Three electrons in a double well, in one dimension

Three electrons (ħ = m = 1) move in the continuum on the whole line, in the potential v(x) = −5/cosh²(x + 1.25) − 5.5/cosh²(x − 1.25). They have the softened Coulomb repulsion w(r) = 2/√(r² + 0.25). E is the lowest doublet.

Bounds, including those on v, orbital energies and Onsager's cost, are rounded outwards (lower ones down, upper ones up). Gaps and the percentage recovered come from the printed numbers.

Cutting the line at ±6 with Neumann conditions can only lower E, and v ≥ −0.002 outside. With one, two or three electrons out there, their repulsion dropped and the rest bounded as below, the energy is at least −7.311 − 0.002 = −7.313, −4.313 − 2 × 0.002 = −4.317 or −3 × 0.002 = −0.006. So a lower bound for |x| < 6 holds on the whole line, up to −7.313.

Inside the cuts, orbitals 1 to 5 have energies of at least −4.313, −3.872, −2.292, −1.398, −0.433. Dropping w gives E ≥ −2 × 4.313 − 3.872 = −12.498.

Onsager: w is positive definite, so the three electrons with countercharges 1.1 and 1.2 at −1.25 and 1.25 have energy ≥ 0, self-terms included. In place of their repulsion, v gains 1.1w(|x + 1.25|) + 1.2w(|x − 1.25|), at a cost of ½(3 + 1.1² + 1.2²)w(0) + 1.32w(2.5) ≤ 12.336. The new levels inside the cuts give E ≥ 2 × 0.196 + 0.528 − 12.336 = −11.416, recovering 24% of w's effect (about 4.46).

A preliminary trial state gives E ≤ −8.03. Bazley's inequality w ≥ P[P(w + c)⁻¹P]⁻¹P − c holds for any projection P and shift c > 0. If P keeps the orbital products with energy under the cutoff −8.03 + 3c, all others stay at or above −8.03, and a finite matrix gives the bound. Projected singly, the pairs in the orbitals (1,1,2), even or odd under exchange, would trade means for harmonic means:
pair | number | ⟨w⟩ | 1/⟨1/(w + 0.05)⟩ − 0.05
(1,1) even | 1 | 2.649 | 2.139
(1,2) odd | 1.5 | 1.169 − 0.238 ≈ 0.931 | 0.847
(1,2) even | 0.5 | 1.169 + 0.238 ≈ 1.407 | 1.017
First order is about −12.498 + 2.649 + 1.5 × 0.931 + 0.5 × 1.407 ≈ −7.749. The cutoff −7.88 keeps 25 doublets and gives −8.115. The best trial state's main configurations in the first eight orbitals have these uncertified weights.
orbitals | energy | in that matrix's lowest state | in the best trial state
(1,1,2) | −2 × 4.313 − 3.872 = −12.498 | 0.9233 | 0.9014
(1,1,3) | −2 × 4.313 − 2.292 = −10.918 | 0.0253 | 0.0245
(1,1,4) | −2 × 4.313 − 1.398 = −10.024 | 0.0150 | 0.0160
(1,2,5) | −4.313 − 3.872 − 0.433 = −8.618 | 0.0073 | 0.0122
(1,2,4) | −4.313 − 3.872 − 1.398 = −9.583 | 0.0101 | 0.0119
(2,3,3) | −3.872 − 2 × 2.292 = −8.456 | 0.0051 | 0.0089
(1,2,3) | −4.313 − 3.872 − 2.292 = −10.477 | 0.0102 | 0.0078
all others | – | 0.0037 | 0.0173

Rayleigh–Ritz with walls at ±6 gives upper bounds, and gaps are relative to w's effect, 4.46.
c | cutoff | Neumann states | lower | upper | gap | time
0.05 | −7.88 | 25 | −8.12 | −7.98 | 3.1% | 30 ms
0.7 | −5.93 | 63 | −8.064 | −8.022 | 0.94% | 40 ms
1.5 | −3.53 | 158 | −8.048 | −8.030 | 0.40% | 50 ms
3 | 0.97 | 530 | −8.0393 | −8.0345 | 0.11% | 0.15 s
5 | 6.97 | 1329 | −8.0369 | −8.0355 | 0.031% | 0.97 s
With fewer states, Neumann cuts at ±2 give −9.002 inside but only −11.328 outside, and walls there give −6.525. Neumann cuts at ±4 give −8.041 inside and −7.401 outside, and walls there give −8.033. Altogether −8.0369 ≤ E ≤ −8.0355.

Other repulsions give:
w | E
0.2/√(r² + 0.25) | [−12.02480, −12.02442]
0.5/√(r² + 0.25) | [−11.3294, −11.3276]
1/√(r² + 0.25) | [−10.1985, −10.1945]
3/√(r² + 0.25) | [−6.89, −6.03]